From DQ towards DQG, one inequality at a time: 1,3,4-oxadiazole (C₂H₂N₂O) with C–H at 1.6 Å, (8e, 8o)

The model geometry is planar C2v, with these bond lengths in Å: C1–N1, C2–N2 1.29; each C–O 1.34; N1–N2 1.35; C1–H1, C2–H2 1.07. Angles: C2–O–C1 102°, H1–C1–O 120°. From there C1–H1 and C2–H2 are set to 1.6 Å, the pieces moving rigidly. H is the Coulomb Hamiltonian of 8 electrons in the 8 natural orbitals of a ¹A₁ CASSCF/6-31G solution, with 14 inner orbitals (8 a₁, 1 b₁, 5 b₂) kept full. This finite model is defined by its integrals in double precision, and its lower bounds say nothing about the continuum.

Orbitals (C2v labels; main atomic weights):
1 (b₁): π(C–N, N–N); N 2p 77%, C 2p 21%
2 (a₁): σ(C–H); H 1s 42%, C 2p 34%
3 (b₂): σ(C–H); H 1s 44%, C 2p 40%
4 (a₂): π(C–N); C 2p 63%, N 2p 37%
5 (b₁): π*(C–N, C–O); C 2p 64%, N 2p 23%
6 (a₁): σ*(C–H); H 1s 57%, C 2p 20%
7 (b₂): σ*(C–H); H 1s 54%, C 2p 28%
8 (a₂): π*(C–N, N–N); N 2p 63%, C 2p 37%

The determinant Φ with occupations |22220000⟩ lies at −260.2449 hartree. E is H's lowest singlet eigenvalue, in millihartree (mEh) from there, and −E will be called the correlation energy. Starting from the DQ lower bound, how much does each short violated inequality of type G buy?

Energy bounds are rounded outwards (lower ones down, upper ones up). The gaps and percentages that follow come from the printed numbers.

⟨H⟩ is linear in the one- and two-electron density matrices (the moments), so its minimum under conditions that every state obeys is a lower bound, here certified in interval arithmetic. The minimizing moments are called the optimum. With annihilators a, occupations n = a†a and their total N, ⟨B†B⟩ ≥ 0 for any linear combination B of monomials aa (D), a†a† (Q) or a†a (G). The moments are spin-invariant, and obey the sum rules ⟨X(N − 8)⟩ = ⟨XS_z⟩ = 0 for X = 1 or a†a.

Full CI (468 ¹A₁ functions) gives a state Ψ with the leading weights |22220000⟩ 0.837, |21120110⟩ 0.034, |12211001⟩ 0.032, |22202000⟩ 0.017, |22200002⟩ 0.0091, |02220002⟩ 0.0091 and occupations 1.932, 1.915, 1.913, 1.892, 0.093, 0.088, 0.084, 0.083. Ψ proves E ≤ −146.35 and is numerically exact, so a lower bound's gap to that is its own slack. DQ gives E ≥ −1376.2, a gap of 840% of the correlation energy, and DQG gives E ≥ −159.93 (9.3%, in 0.1 s). Each step below finds a few monomials that expose a violation in the last optimum, imposes the condition on all their combinations (a small block of its matrix), and minimizes again. Progress is given as a share of the way from DQ to DQG. Moments are uncertified, and those of the DQ optimum include the occupations 1.000, 1.000, 1.000, 1.000, 1.000, 1.000, 1.000, 1.000.

Step 1. The optimum violates G on orbitals 2 [σ(C–H)], 4 [π(C–N)], 6 [σ*(C–H)] and 8 [π*(C–N, N–N)]. Take B₁ = a†₂↑a₈↓ and B₂ = a†₆↑a₄↓.
rounded mean of | Ψ | DQ
B₁†B₁ = (1−n₂↑)n₈↓ = n₈↓ − n₂↑n₈↓ | 0.002 | 0.168
B₂†B₂ = n₄↓(1−n₆↑) = n₄↓ − n₄↓n₆↑ | 0.906 | 0.105
B₁†B₂ = a†₈↓a₂↑a†₆↑a₄↓ = −a†₆↑a†₈↓a₄↓a₂↑ | −0.019 | −1.226
In the last column the cross term's size exceeds the Cauchy–Schwarz limit √(0.168×0.105) = 0.133. For B = B₁ + B₂, ⟨B†B⟩ = 0.168 + 0.105 − 2×1.226 = −2.179, against 0.870 in Ψ. Then E ≥ −1375.8, up by 0.4, and 0.03% of the way.

Step 2. The optimum violates G on orbitals 3 [σ(C–H)] and 8 [π*(C–N, N–N)]. For B = a†₃↑a₈↓, B†B = (1−n₃↑)n₈↓ = n₈↓ − n₃↑n₈↓ has the mean 0.002 in Ψ, but −0.933 in that optimum. Then E ≥ −1375.2, up by 0.6, and 0.1% of the way.

Step 3. The optimum violates G on orbitals 2 [σ(C–H)], 5 [π*(C–N, C–O)] and 6 [σ*(C–H)]. Take B₁ = a†₂↑a₅↑ and B₂ = a†₆↑a₅↑.
rounded mean of | Ψ | after step 2
B₁†B₁ = (1−n₂↑)n₅↑ = n₅↑ − n₂↑n₅↑ | 0.003 | −0.155
B₂†B₂ = n₅↑(1−n₆↑) = n₅↑ − n₅↑n₆↑ | 0.045 | −0.172
B₁†B₂ = −n₅↑a†₆↑a₂↑ | 0.000 | −0.660
The last column's −0.172 for B₂ is already impossible, and the cross term makes it worse. For B = B₁ + B₂, ⟨B†B⟩ = −0.155 − 0.172 − 2×0.660 = −1.647, against 0.048 in Ψ. Then E ≥ −1374.8, up by 0.4, and 0.1% of the way.

Step 4. The optimum violates G on orbitals 1 [π(C–N, N–N)], 4 [π(C–N)] and 6, 7 [σ*(C–H)]. Take B₁ = a†₁↑a₇↑ and B₂ = a†₄↑a₆↑.
rounded mean of | Ψ | after step 3
B₁†B₁ = (1−n₁↑)n₇↑ = n₇↑ − n₁↑n₇↑ | 0.002 | 0.289
B₂†B₂ = (1−n₄↑)n₆↑ = n₆↑ − n₄↑n₆↑ | 0.004 | 0.144
B₁†B₂ = a†₇↑a₁↑a†₄↑a₆↑ = −a†₄↑a†₇↑a₆↑a₁↑ | −0.001 | −0.688
In the last column the cross term's size exceeds the Cauchy–Schwarz limit √(0.289×0.144) = 0.204. For B = B₁ + B₂, ⟨B†B⟩ = 0.289 + 0.144 − 2×0.688 = −0.943, against 0.004 in Ψ. Then E ≥ −1374.5, up by 0.3, and 0.1% of the way.

Step 5. The optimum violates G on orbitals 3 [σ(C–H)], 7 [σ*(C–H)] and 8 [π*(C–N, N–N)]. Take B₁ = a†₃↑a₈↓ and B₂ = a†₇↑a₈↓.
rounded mean of | Ψ | after step 4
B₁†B₁ = (1−n₃↑)n₈↓ = n₈↓ − n₃↑n₈↓ | 0.002 | 0.000
B₂†B₂ = (1−n₇↑)n₈↓ = n₈↓ − n₇↑n₈↓ | 0.039 | −0.136
B₁†B₂ = −n₈↓a†₇↑a₃↑ | 0.000 | 0.431
The last column's −0.136 for B₂ is already impossible, and the cross term makes it worse. For B = B₁ − B₂, ⟨B†B⟩ = 0.000 − 0.136 − 2×0.431 = −0.998, against 0.041 in Ψ. Then E ≥ −1374.4, up by 0.1, and 0.1% of the way.

Step 6. The optimum violates G on orbitals 1 [π(C–N, N–N)], 3 [σ(C–H)], 6 [σ*(C–H)] and 8 [π*(C–N, N–N)]. Take B₁ = a†₁↑a₃↓ and B₂ = a†₈↑a₆↓.
rounded mean of | Ψ | after step 5
B₁†B₁ = (1−n₁↑)n₃↓ = n₃↓ − n₁↑n₃↓ | 0.032 | 0.018
B₂†B₂ = n₆↓(1−n₈↑) = n₆↓ − n₆↓n₈↑ | 0.041 | −0.023
B₁†B₂ = a†₃↓a₁↑a†₈↑a₆↓ = a†₃↓a†₈↑a₆↓a₁↑ | −0.002 | 0.485
The last column's −0.023 for B₂ is already impossible, and the cross term makes it worse. For B = B₁ − B₂, ⟨B†B⟩ = 0.018 − 0.023 − 2×0.485 = −0.975, against 0.077 in Ψ. Then E ≥ −1374.1, up by 0.3, and 0.2% of the way.

Step 7. The optimum violates G on orbitals 3 [σ(C–H)] and 4 [π(C–N)]. Take B₁ = a†₃↑a₄↑ and B₂ = a†₃↓a₄↓.
rounded mean of | Ψ | after step 6
B₁†B₁ = (1−n₃↑)n₄↑ = n₄↑ − n₃↑n₄↑ | 0.041 | −0.108
B₂†B₂ = (1−n₃↓)n₄↓ = n₄↓ − n₃↓n₄↓ | 0.041 | −0.108
B₁†B₂ = a†₄↑a₃↑a†₃↓a₄↓ = −a†₃↓a†₄↑a₄↓a₃↑ | 0.003 | −0.288
The last column's −0.108 for B₁ is already impossible, and the cross term makes it worse. For B = B₁ + B₂, ⟨B†B⟩ = −0.108 − 0.108 − 2×0.288 = −0.792, against 0.088 in Ψ. Then E ≥ −1374.0, up by 0.1, and 0.2% of the way.

Step 8. The optimum violates G on orbitals 1 [π(C–N, N–N)], 4 [π(C–N)] and 6, 7 [σ*(C–H)]. Take B₁ = a†₁↑a₄↑ and B₂ = a†₇↓a₆↓.
rounded mean of | Ψ | after step 7
B₁†B₁ = (1−n₁↑)n₄↑ = n₄↑ − n₁↑n₄↑ | 0.031 | 0.430
B₂†B₂ = n₆↓(1−n₇↓) = n₆↓ − n₆↓n₇↓ | 0.042 | 0.255
B₁†B₂ = a†₄↑a₁↑a†₇↓a₆↓ = a†₄↑a†₇↓a₆↓a₁↑ | 0.001 | 0.716
In the last column the cross term's size exceeds the Cauchy–Schwarz limit √(0.430×0.255) = 0.331. For B = B₁ − B₂, ⟨B†B⟩ = 0.430 + 0.255 − 2×0.716 = −0.747, against 0.071 in Ψ. Then E ≥ −1373.9, up by 0.1, and 0.2% of the way.

Step 9. The optimum violates G on orbitals 1 [π(C–N, N–N)], 2, 3 [σ(C–H)] and 4 [π(C–N)]. Take B₁ = a†₁↑a₂↓ and B₂ = a†₄↑a₃↓.
rounded mean of | Ψ | after step 8
B₁†B₁ = (1−n₁↑)n₂↓ = n₂↓ − n₁↑n₂↓ | 0.032 | 0.234
B₂†B₂ = n₃↓(1−n₄↑) = n₃↓ − n₃↓n₄↑ | 0.049 | 0.074
B₁†B₂ = a†₂↓a₁↑a†₄↑a₃↓ = a†₂↓a†₄↑a₃↓a₁↑ | −0.001 | 0.419
In the last column the cross term's size exceeds the Cauchy–Schwarz limit √(0.234×0.074) = 0.132. For B = B₁ − B₂, ⟨B†B⟩ = 0.234 + 0.074 − 2×0.419 = −0.530, against 0.083 in Ψ. Then E ≥ −1373.7, up by 0.2, and 0.2% of the way.

Step 10. The optimum violates G on orbitals 1 [π(C–N, N–N)], 4 [π(C–N)] and 6, 7 [σ*(C–H)]. Take B₁ = a†₁↑a₆↓ and B₂ = a†₄↑a₇↓.
rounded mean of | Ψ | after step 9
B₁†B₁ = (1−n₁↑)n₆↓ = n₆↓ − n₁↑n₆↓ | 0.002 | 0.209
B₂†B₂ = (1−n₄↑)n₇↓ = n₇↓ − n₄↑n₇↓ | 0.004 | 0.101
B₁†B₂ = a†₆↓a₁↑a†₄↑a₇↓ = −a†₄↑a†₆↓a₇↓a₁↑ | −0.001 | −0.464
In the last column the cross term's size exceeds the Cauchy–Schwarz limit √(0.209×0.101) = 0.145. For B = B₁ + B₂, ⟨B†B⟩ = 0.209 + 0.101 − 2×0.464 = −0.618, against 0.004 in Ψ. Then E ≥ −1373.1, up by 0.6, and 0.3% of the way.

Some later steps, taken in the same way:
step | type | the block's lowest eigenvalue | E ≥ | of the way | gap over −E
15 | G | −0.27 | −1371.7 | 0.4% | 837%
20 | G | −0.23 | −1365.3 | 0.9% | 833%
30 | G | −0.21 | −1348.4 | 2.3% | 821%
40 | G | −0.18 | −1326.5 | 4.1% | 806%

At step 10, withdrawing the block of step 1, 2, 3, 4, 5, 6, 7, 8, 9 or 10 would cost under 0.1, under 0.1, under 0.1, under 0.1, under 0.1, under 0.1, under 0.1, under 0.1, 0.7 or 0.6 mEh. After step 40, the whole matrix still has an eigenvalue of −3.0 in G.